Using the spin of an open shell in a 2-RDM bound: 5 electrons in 6 orbitals of H₂Al···H···H with H1 1.67 Å from Al and 1.17 Å from H5

The reacting complex H₂Al···H···H, with H1 1.67 Å from Al and 1.17 Å from H5, in a straight line. Bond lengths in Å: Al–H3 1.55. We keep 5 electrons in 6 localized ROHF/def2-SVP orbitals of the doublet, and freeze the other 12. Filled in the mean field: 1 = σ(Al–H1–H5), 2 = σ(Al–H3). Half filled: 3 = sp(Al) − s(H5). Empty: 4 = p(Al), 5 = σ*(H1–Al), 6 = σ*(Al–H3).

H = Σ h_pq E_pq + ½ Σ (pq|rs)(E_pq E_rs − δ_qr E_ps), where E_pq = a_p†a_q + b_p†b_q, and a and b annihilate up and down electrons. Our bounds are for this finite model, defined by these rounded integrals, with h_pq = h_qp, (pq|rs) = (qp|rs) = (rs|pq) and all others zero. Repulsion integrals under 8 were replaced by their mean field. All energies are in millihartree.
h11 = −1830, h22 = −1644, h33 = −1368, h44 = −1175, h55 = −1166, h66 = −1040, h12 = −37, h13 = −22, h15 = −141, h16 = −45, h23 = −26, h25 = 47, h26 = 48, h35 = 33, h36 = −27, h56 = 81
(11|11) = 526, (11|22) = 212, (11|33) = 380, (11|44) = 255, (11|55) = 453, (11|66) = 234, (22|22) = 554, (22|33) = 173, (22|44) = 278, (22|55) = 245, (22|66) = 441, (33|33) = 472, (33|44) = 197, (33|55) = 322, (33|66) = 186, (44|44) = 312, (44|55) = 269, (44|66) = 278, (55|55) = 427, (55|66) = 257, (66|66) = 397
(13|13) = 79, (14|14) = 13, (15|15) = 104, (16|16) = 9, (24|24) = 19, (25|25) = 13, (26|26) = 99, (34|34) = 8, (35|35) = 46, (45|45) = 23, (46|46) = 21, (56|56) = 19
(11|13) = 26, (11|15) = 124, (11|23) = 18, (11|25) = −27, (11|26) = 21, (11|35) = 24, (11|36) = −8, (22|13) = 38, (22|15) = −18, (22|16) = 22, (22|23) = −29, (22|25) = 20, (22|26) = −102, (22|35) = −41, (22|36) = 30, (22|56) = −44, (33|13) = −81, (33|15) = 32, (33|23) = 20, (33|25) = −13, (33|26) = 12, (33|35) = 80, (33|36) = −13, (44|12) = 8, (44|13) = 45, (44|15) = −13, (44|25) = −12, (44|26) = 24, (44|35) = −38, (55|13) = 34, (55|15) = 103, (55|23) = 11, (55|25) = −22, (55|26) = 18, (66|13) = 41, (66|15) = −14, (66|16) = 10, (66|23) = −19, (66|25) = 13, (66|26) = −72, (66|35) = −38, (66|36) = 18, (66|56) = −25
(13|35) = −45, (14|24) = 8, (14|34) = 10, (14|45) = −15, (15|35) = 22, (16|56) = −10, (23|26) = 16, (24|45) = −12, (24|46) = 17, (25|26) = −21, (26|36) = −12, (26|56) = 16, (34|45) = −12, (36|56) = −10, (45|46) = −9

How cheaply can we narrow the window on the energy E of the lowest doublet, and how much comes from its spin alone? The variational 2-RDM (two-electron reduced density matrix) lower bound, or bootstrap, is a semidefinite program. Its unknowns are the one- and two-body moments (expectation values), and it minimizes ⟨H⟩ under conditions that the true state meets. The moments that it finds, the minimizer, need not be those of any state. They can be taken real, and averaged over spin rotations and the changes of orbitals' signs that leave H unchanged. For an open shell, averaging over rotations makes the program smaller but the bound weaker. We start with the sum rules ⟨N⟩ = 5, ⟨E_pq N⟩ = 5⟨E_pq⟩ and ⟨S²⟩ = ¾, and with ⟨O†O⟩ ≥ 0 for every O that removes two electrons (the P condition), adds two (Q) or moves one (G). Our plan from the start is to take the state with Sz = S in place of the average over rotations. In the first step we compare that with some cheap conditions, and then we set a target for the gap. At each later step we try further conditions, going on to larger ones, up to a limit, if none gains much. We shortlist them by their results, and from that list keep the cheapest that meets the target, or else the cheapest that gains at least half as much as the best.

For orbital 1, say, α1 = a1†a1, β1 = b1†b1, α1′ = 1 − α1, n1 = E11, m1 = 2 − n1, S1 is its spin, and z1 and s1 project on zero and single occupation. A configuration lists the number of electrons in each orbital. The upper bound comes from a trial state, here the lowest doublet eigenvector, at −5387.235. Its main configurations, with their weights rounded down, are 221000 97.0%, 121010 0.97%, 201002 0.75%, 021020 0.75%, 201011 0.08%, 220010 0.07%. Numbers are computed in floating point unless they are called proved. Proved bounds are rounded outwards. Unproved energies and gains can be off by 1 in their last digit, as we round them so that they add up. Working uses the printed numbers, an expectation value given without working uses the unrounded moments, and a 0 may be a small number rounded.

Step 1. P, Q and G give −5391.522, which leaves a gap of 4.287. We show a few of the moments, rounded, in units of 10⁻⁴. We mostly pick ones that differ a lot from the trial state's, or that a test below depends on.
moment | meaning | trial state | minimizer
n4 | electrons in p(Al) | 20 | 190
s3 | orbital 3 singly occupied | 9977 | 9852
z1 | σ(Al–H1–H5) empty | 78 | 147
S2·S4 | spin correlation of σ(Al–H3) and p(Al) | 0 | 18
S3·S6 | spin correlation of orbital 3 and σ*(Al–H3) | 1 | 26
S4·S5 | spin correlation of p(Al) and σ*(H1–Al) | 0 | 23
E51 | an electron from σ(Al–H1–H5) to σ*(H1–Al) | −60 | −50
Against the trial state, the minimizer changes the terms of H that move no electrons by +9.21. Among the others, it saves most on moving an electron from σ(Al–H1–H5) to σ*(H1–Al) (−2.58), then a pair from σ(Al–H1–H5) to σ*(H1–Al) (−2.44), then an electron from σ(Al–H1–H5) to orbital 3 (−2.33).

In this step we search separately for inequalities that involve the total spin, and reserve up to two numbered tests for them, even if other kinds of test promise more. To find the other numbered tests, we scan thousands of simple inequalities and equations at the minimizer, and pick a few that it breaks, favouring short ones with a large estimated gain.

(1) While p(Al) holds one electron, the other orbitals have spin 0 or 1, to make ½ in all. Then S4·S = ½(S² + S4² − (S − S4)²) is ¾ or −¼. So S4·S ≤ ¾ s4.
⟨S4·S⟩ = ⟨¾ s4 + S1·S4 + S2·S4 + S3·S4 + S4·S5 + S4·S6⟩ = ¾(95) + 16 + 18 + 17 + 23 + 10 ≈ 155
⟨¾ s4 − S4·S⟩ = ¾(95) − 155 ≈ −84, which is impossible. The trial state gives 0.

(2) Let T = S4 + S6, the spin of p(Al) and σ*(Al–H3), and R = S − T. They must couple to spin ½, so T·S = ½(S² + T² − R²) is 0 if T² = 0, and otherwise has these ranges: T² = ¾, −¼ to ¾; T² = 2, −½ to 1. So T² − T·S ≥ 0.
⟨T·R⟩ = ⟨S1·S4 + S2·S4 + S3·S4 + S4·S5 + S1·S6 + S2·S6 + S3·S6 + S5·S6⟩ = 16 + 18 + 17 + 23 + 2 + 0 + 26 + 2 = 104
With T·S = T² + T·R, ⟨T² − T·S⟩ = ⟨−T·R⟩ = −104, which is impossible. The trial state gives 5.9.

(3) The spin of orbital 3 can couple to σ(Al–H1–H5) only while that holds one electron, and S1·S3 is −¾ in a singlet and ¼ in a triplet. So S1·S3 ≥ −¾ s1.
⟨¾ s1 + S1·S3⟩ = ¾(31) + (−113) ≈ −90, which is impossible. The trial state gives 28.7. Mixing in 90/118.7 ≈ 76% of the trial state would repair it, so alone it can close at most that much of the gap.

Erdahl's T1 condition is ⟨O†O + OO†⟩ ≥ 0 for any sum O of products of three annihilators. The three-body terms cancel. T2 is like T1, but for products of a creator followed by two annihilators. T2′ extends T2 by letting each of its two squares add its own single annihilators, on any of the same orbitals, to O. Braces limit O to some orbitals. Three sets in braces give the orbitals for each of O's three factors.
A condition's cost is its number of Lagrange multipliers: one for an equation or inequality, and r(r + 1)/2 for each spin block with r rows, which makes 2034 for P, Q and G. Its least eigenvalue is that of its matrix at the current minimizer, in the moments' units, with a row for each distinct product of operators. Its gain is the rise in the bound when we add it and solve again.
Instead of averaging over rotations, we can take the member |ψ⟩ of the multiplet with Sz = S. Its up and down moments are then separate unknowns, the sum rules say that N↑ − 3, N↓ − 2 and S₊ = Σ a_p†b_p annihilate it, and each block has one change in Sz instead of one spin.
To search for good orbitals for a type of condition, we estimate the gains of many choices, solve with up to three of the most promising, and list the best. Other candidates may just take the orbitals of a numbered test. In all we solve with 15 conditions, and list 9.
condition | cost | least eigenvalue | gain
(2) alone | 1 | – | 0.397
(3) alone | 1 | – | 0.346
(1) for every choice of orbitals | 6 | – | 0.743
(2) for every choice of orbitals | 15 | – | 0.790
(3) for every choice of orbitals | 30 | – | 0.433
T2 on {1,3} | 39 | −61 | 0.369
T1 on {3,5}{1,3,4}{1,4,5} | 181 | −52 | 1.924
T2′ on {1,3,5} | 606 | −98 | 2.155
P, Q and G for Sz = S | 5772 | – | 3.016
Taking Sz = S gains most in this table, but we put a low cap on the others' cost. Adding all of T1 instead would gain 3.344 at a cost of 2695. As planned, we take Sz = S from now on, and the gap falls to 1.271. We set a target of 0.15.

Step 2. The unit is now 10⁻⁵.
moment | meaning | trial state | minimizer
m1m2 | holes in σ(Al–H1–H5) times holes in σ(Al–H3) | 96 | 1619
m1n5 | holes in σ(Al–H1–H5) times electrons in σ*(H1–Al) | 4154 | 4413
α2 − β2 | spin density of σ(Al–H3) | 44 | 176
α3 − β3 | spin density of orbital 3 | 98458 | 98117
E41E42 | electrons from σ(Al–H1–H5) to p(Al) and from σ(Al–H3) to p(Al) | −2419 | −5436

(4) X = α3 + α5 − α1′ takes integer values, so X(X − 1) ≥ 0.
⟨½X(X − 1)⟩ = ⟨α1′ − α1′α3 − α1′α5 + α3α5⟩ = 1081 − 1014 − 1055 + 954 = −34, which is impossible. The trial state gives 44. So alone it can close at most 34/78 ≈ 44% of the gap.

(5) In a doublet, the spins of σ(Al–H1–H5) and σ*(H1–Al) are correlated equally along every axis, since 3 S1z S5z − S1·S5 has spin 2, which can't couple ½ to ½.
⟨3 S1z S5z − S1·S5⟩ = ⟨−½ α1′α5 + ½ β1′α5 + ½ α1′β5 + a1†b5†b1a5 − ½ β1′β5⟩ = −½(1055) + ½(1521) + ½(826) + (−168) − ½(1010) = −27, which is impossible.

We can ask that a few orbitals have a positive reduced density matrix, with only the electron numbers and spins that the other orbitals can complete. Its higher moments are new unknowns, shared with any other condition on those orbitals. Spin-resolved P, Q and G count only the part of O|ψ⟩ whose spin equals its Sz = M ≥ 0. With O′ = [S₊, O] and O″ = [S₊, O′], its squared norm is ⟨O†O⟩ − ⟨O′†O′⟩/(2M + 2) + ⟨O″†O″⟩/(2(2M + 2)(2M + 3)). The quadrupole sum rules say that all two-body operators of spin 2 have zero expectation in a doublet.
We solve with 14 conditions, and list 10.
condition | cost | least eigenvalue | gain
(4) alone | 1 | – | 0.010
(4) for every choice of orbitals | 20 | – | 0.010
T2 on {4,5} | 116 | −5.9 | 0.000
quadrupole sum rules | 120 | – | 0.155
density matrix of {1,2,5} | 218 | – | 0.287
T2 on {1,5}†{2}{1,2,5,6} | 462 | −120 | 0.050
T1 on {1,3,4,5} | 620 | −122 | 0.150
spin-resolved Q | 786 | −70 | 0.023
spin-resolved P | 786 | −89 | 0.059
spin-resolved G | 3294 | −287 | 0.215
We keep the quadrupole sum rules, and the gap falls to 1.116.

Step 3.
moment | meaning | trial state | minimizer
m1m2 | holes in σ(Al–H1–H5) times holes in σ(Al–H3) | 96 | 1679
m2n4 | holes in σ(Al–H3) times electrons in p(Al) | 217 | 1108
α2 − β2 | spin density of σ(Al–H3) | 44 | 163
α3 − β3 | spin density of orbital 3 | 98458 | 98193
E41E42 | electrons from σ(Al–H1–H5) to p(Al) and from σ(Al–H3) to p(Al) | −2419 | −5227

(6) This tests the amplitude for moving an electron from σ(Al–H1–H5) to σ(Al–H3) with the T1 operators u = a2a4a6, v = a1a4a6 and w = a2a4a5, writing (u,v) for ⟨u†v + vu†⟩.
(u,u) = ⟨α2α4α6 + α2′α4′α6′⟩ = ⟨α2′ − α2′α4 − α2′α6 + α4α6⟩ = 1066 − 273 − 940 + 127 = −20, which is already impossible
(v,v) = ⟨α1α4α6 + α1′α4′α6′⟩ = ⟨α1′ − α1′α4 − α1′α6 + α4α6⟩ = 1054 − 148 − 211 + 127 = 822
(w,w) = ⟨α2α4α5 + α2′α4′α5′⟩ = ⟨α2′ − α2′α4 − α2′α5 + α4α5⟩ = 1066 − 273 − 424 + 177 = 546
(u,v) = ⟨−a2†a1 + a2†a1α4 + a2†a1α6⟩ = −54 + (−99) + 58 = −95
(u,w) = ⟨−a6†a5α2′ + a6†a5α4⟩ = −(−191) + (−122) = 69
(v,w) = ⟨a1†a6†a5a2⟩ = −54
For O = 10u + v − w, (O,O) = 100(−20) + 822 + 546 + 20(−95) − 20(69) − 2(−54) = −3804, which is impossible. The trial state gives 1784. So alone it can close at most 3804/5588 ≈ 68% of the gap.

We solve with 13 conditions, and list 9.
condition | cost | least eigenvalue | gain
(6) alone | 1 | – | 0.028
(6) with any coefficients | 6 | −38 | 0.028
T2 on {1,2} | 116 | 70 | 0.000
density matrix of {1,2,5} | 218 | – | 0.289
T2 on {1,2}†{1,5}{1,2,5} | 548 | −104 | 0.030
T1 on {1,2,5,6} | 620 | −150 | 0.107
spin-resolved Q | 786 | −28 | 0.016
spin-resolved P | 786 | −79 | 0.058
spin-resolved G | 3294 | −199 | 0.158
We keep the density matrix of {1,2,5}, and the gap falls to 0.827.

Step 4.
moment | meaning | trial state | minimizer
n4 | electrons in p(Al) | 200 | 549
m2n4 | holes in σ(Al–H3) times electrons in p(Al) | 217 | 932
α3 − β3 | spin density of orbital 3 | 98458 | 98254
α4 − β4 | spin density of p(Al) | 0 | 120
E52E62 | electrons from σ(Al–H3) to σ*(H1–Al) and from σ(Al–H3) to σ*(Al–H3) | 3965 | 4755
Against the trial state, the minimizer changes the terms of H that move no electrons by +1.64. Among the others, it saves most on moving two electrons from σ(Al–H3) to σ*(H1–Al) and σ*(Al–H3) (−0.33), then two electrons from σ(Al–H1–H5) and σ(Al–H3) to p(Al) (−0.26), then an electron from σ(Al–H1–H5) to orbital 3 (−0.25).

(7) This tests the amplitude for moving an electron from σ*(H1–Al) to σ*(Al–H3) with the T1 operators u = a2a4a6 and v = a2a4a5.
(u,u) = ⟨α2α4α6 + α2′α4′α6′⟩ = ⟨α2′ − α2′α4 − α2′α6 + α4α6⟩ = 1042 − 255 − 931 + 128 = −16, which is already impossible
(v,v) = ⟨α2α4α5 + α2′α4′α5′⟩ = ⟨α2′ − α2′α4 − α2′α5 + α4α5⟩ = 1042 − 255 − 313 + 127 = 601
(u,v) = ⟨−a6†a5α2′ + a6†a5α4⟩ = −(−205) + (−114) = 91
For O = 7u − v, (O,O) = 49(−16) + 601 − 14(91) = −1457, which is impossible. The trial state gives 409. So alone it can close at most 1457/1866 ≈ 78% of the gap.

We solve with 24 conditions, and list 12. From a long list like this one we also drop some at random, but never the best of all.
condition | cost | least eigenvalue | gain
(7) alone | 1 | – | 0.018
(7) with any coefficients | 3 | −29 | 0.018
T1 on {1,3,5} | 92 | −16 | 0.010
T2 on {1,2} | 116 | 16 | 0.000
density matrix of {1,2,4} | 218 | – | 0.129
spin-resolved Q | 786 | −15 | 0.029
spin-resolved P | 786 | −90 | 0.055
density matrices of {1,2,4}, {1,3,5}, {1,5,6} and {2,3,6} | 872 | – | 0.318
T2 on {1,2,3,5}†{2}{1,5,6} | 1488 | −92 | 0.084
T1 on {1,2,3,5,6} | 2660 | −183 | 0.345
spin-resolved G | 3294 | −210 | 0.134
T2 on {1,2,3,5,6}†{2,3}{2,3,6} | 3320 | −127 | 0.083
The last addition has raised the gain of spin-resolved Q from 0.016 to 0.029. We keep the density matrices of {1,2,4}, {1,3,5}, {1,5,6} and {2,3,6}, and the gap falls to 0.509.

Step 5.
moment | meaning | trial state | minimizer
n4 | electrons in p(Al) | 200 | 378
m2n4 | holes in σ(Al–H3) times electrons in p(Al) | 217 | 568
α3 − β3 | spin density of orbital 3 | 98458 | 98336
α4 − β4 | spin density of p(Al) | 0 | 50
E52E62 | electrons from σ(Al–H3) to σ*(H1–Al) and from σ(Al–H3) to σ*(Al–H3) | 3965 | 4468

(8) This tests the amplitude for moving an electron from σ*(H1–Al) to σ*(Al–H3) with the T1 operators u = a2a4a6, v = a2a4a5 and w = a1a4a6.
(u,u) = ⟨α2α4α6 + α2′α4′α6′⟩ = ⟨α2′ − α2′α4 − α2′α6 + α4α6⟩ = 1016 − 157 − 901 + 61 = 19
(v,v) = ⟨α2α4α5 + α2′α4′α5′⟩ = ⟨α2′ − α2′α4 − α2′α5 + α4α5⟩ = 1016 − 157 − 135 + 69 = 793
(w,w) = ⟨α1α4α6 + α1′α4′α6′⟩ = ⟨α1′ − α1′α4 − α1′α6 + α4α6⟩ = 1035 − 63 − 35 + 61 = 998
(u,v) = ⟨−a6†a5α2′ + a6†a5α4⟩ = −(−215) + (−59) = 156
(u,w) = ⟨−a2†a1 + a2†a1α4 + a2†a1α6⟩ = −83 + (−48) + 58 = −73
(v,w) = ⟨a1†a6†a5a2⟩ = −30
For O = 12u − 2v + w, (O,O) = 144(19) + 4(793) + 998 − 48(156) + 24(−73) − 4(−30) = −2214, which is impossible. The trial state gives 970.

We solve with 10 conditions, and list 8.
condition | cost | least eigenvalue | gain
(8) with any coefficients | 6 | −15 | 0.009
T1 on {1,3,5,6} | 620 | −31 | 0.035
spin-resolved P | 786 | −26 | 0.024
spin-resolved Q | 786 | −4.5 | 0.009
density matrices of {2,4,5}, {2,4,6}, {2,5,6} and {4,5,6} | 872 | – | 0.086
T2 on {1,2,3,5}†{1,3,5}{1,3,5} | 2508 | −37 | 0.016
T1 on {1,2,3,5,6} | 2660 | −58 | 0.180
spin-resolved G | 3294 | −69 | 0.050
We keep T1 on {1,2,3,5,6}, and the gap falls to 0.329.

Step 6. The unit is now 10⁻⁴.
moment | meaning | trial state | minimizer
n4 | electrons in p(Al) | 20 | 36
m2n4 | holes in σ(Al–H3) times electrons in p(Al) | 22 | 53
α3 − β3 | spin density of orbital 3 | 9846 | 9835
α4 − β4 | spin density of p(Al) | 0 | 3
E41E43 | electrons from σ(Al–H1–H5) to p(Al) and from orbital 3 to p(Al) | −122 | −191

(9) This tests the amplitude for moving an electron from σ*(H1–Al) to σ*(Al–H3) with the T1 operators u = a2b4b6, v = a2b3b4, w = a2b4b5 and x = a2b2b4.
(u,u) = ⟨α2β4β6 + α2′β4′β6′⟩ = ⟨α2′ − α2′β4 − α2′β6 + β4β6⟩ = 99 − 12 − 82 + 3 = 8
(v,v) = ⟨α2β3β4 + α2′β3′β4′⟩ = ⟨α2′ − α2′β3 − α2′β4 + β3β4⟩ = 99 − 10 − 12 + 3 = 80
(w,w) = ⟨α2β4β5 + α2′β4′β5′⟩ = ⟨α2′ − α2′β4 − α2′β5 + β4β5⟩ = 99 − 12 − 7 + 2 = 82
(x,x) = ⟨α2β2β4 + α2′β2′β4′⟩ = ⟨β4 + α2′β2′ − α2′β4 − β2′β4⟩ = 16 + 97 − 12 − 13 = 88
(u,v) = ⟨b6†b3α2′ − b6†b3β4⟩ = 19 − 1 = 18
(u,w) = ⟨−b6†b5α2′ + b6†b5β4⟩ = −(−22) + (−2) = 20
(u,x) = ⟨b6†b2α2′ − b6†b2β4⟩ = −5 − (−1) = −4
(v,w) = ⟨b5†b3α2′ − b5†b3β4⟩ = −6 − (−1) = −5
(v,x) = ⟨−b3†b2α2′ + b3†b2β4⟩ = −(−2) + 1 = 3
(w,x) = ⟨b5†b2α2′ − b5†b2β4⟩ = 1 − 0 = 1
For O = 12u − 3v − 3w + x, (O,O) = 144(8) + 9(80) + 9(82) + 88 − 72(18) − 72(20) + 24(−4) + 18(−5) − 6(3) − 6(1) = −248, which is impossible. The trial state gives 76.

We solve with 15 conditions, and list 11.
condition | cost | least eigenvalue | gain
T1 on {2}{4}{2,3,5,6} | 122 | −2.0 | 0.015
density matrix of {4,5,6} | 218 | – | 0.011
T2 on {4}†{4}{1,2,3,5,6} | 270 | −4.7 | 0.018
spin-resolved P | 786 | −2.4 | 0.017
spin-resolved Q | 786 | −0.34 | 0.006
density matrices of {1,4,5}, {3,4,5}, {3,5,6} and {4,5,6} | 872 | – | 0.034
density matrices of {2,4,5}, {2,4,6}, {2,5,6} and {4,5,6} | 872 | – | 0.050
T1 on {2,3,4,5,6} | 2660 | −5.0 | 0.066
spin-resolved G | 3294 | −2.4 | 0.023
T2 on {1,2,4,5,6}†{4,6}{2,4,5,6} | 7960 | −4.2 | 0.022
all of T1 | 8610 | −8.2 | 0.201
We keep all of T1, and the gap falls to 0.128.

That meets the target. All three spin-resolved conditions and the quadrupole sum rules, in place of our additions, would leave 0.926. Leaving out each addition in turn would lose 0.014, 0.031, 0.018, 0.000 and 0.201. So T1 on {1,2,3,5,6}, the costliest that the target can spare, could now be dropped, which would save 2660 and leave a gap of 0.128. For comparison, P, Q and G for Sz = S would leave 0.233 with all of T1 at a cost of 8610, or 0.007 with all of T2′ at a cost of 109632.

For the conditions that we kept, the Lagrange multipliers write H as a constant plus terms with nonnegative expectation values (a sum-of-squares certificate, too long to print). Rounding them and the trial state, checking in exact arithmetic and rounding the result outwards proves −5387.363 ≤ E ≤ −5387.234.
Evaluating the certificate in the trial state shows where the remaining gap is, rounded so as to add up: 0.018 in P, 0.004 in Q, 0.029 in G, 0.008 in the density matrix of {1,2,5}, 0.021 in the density matrices of {1,2,4}, {1,3,5}, {1,5,6} and {2,3,6}, 0.002 in T1 on {1,2,3,5,6} and 0.046 in all of T1. The other condition has under 0.001.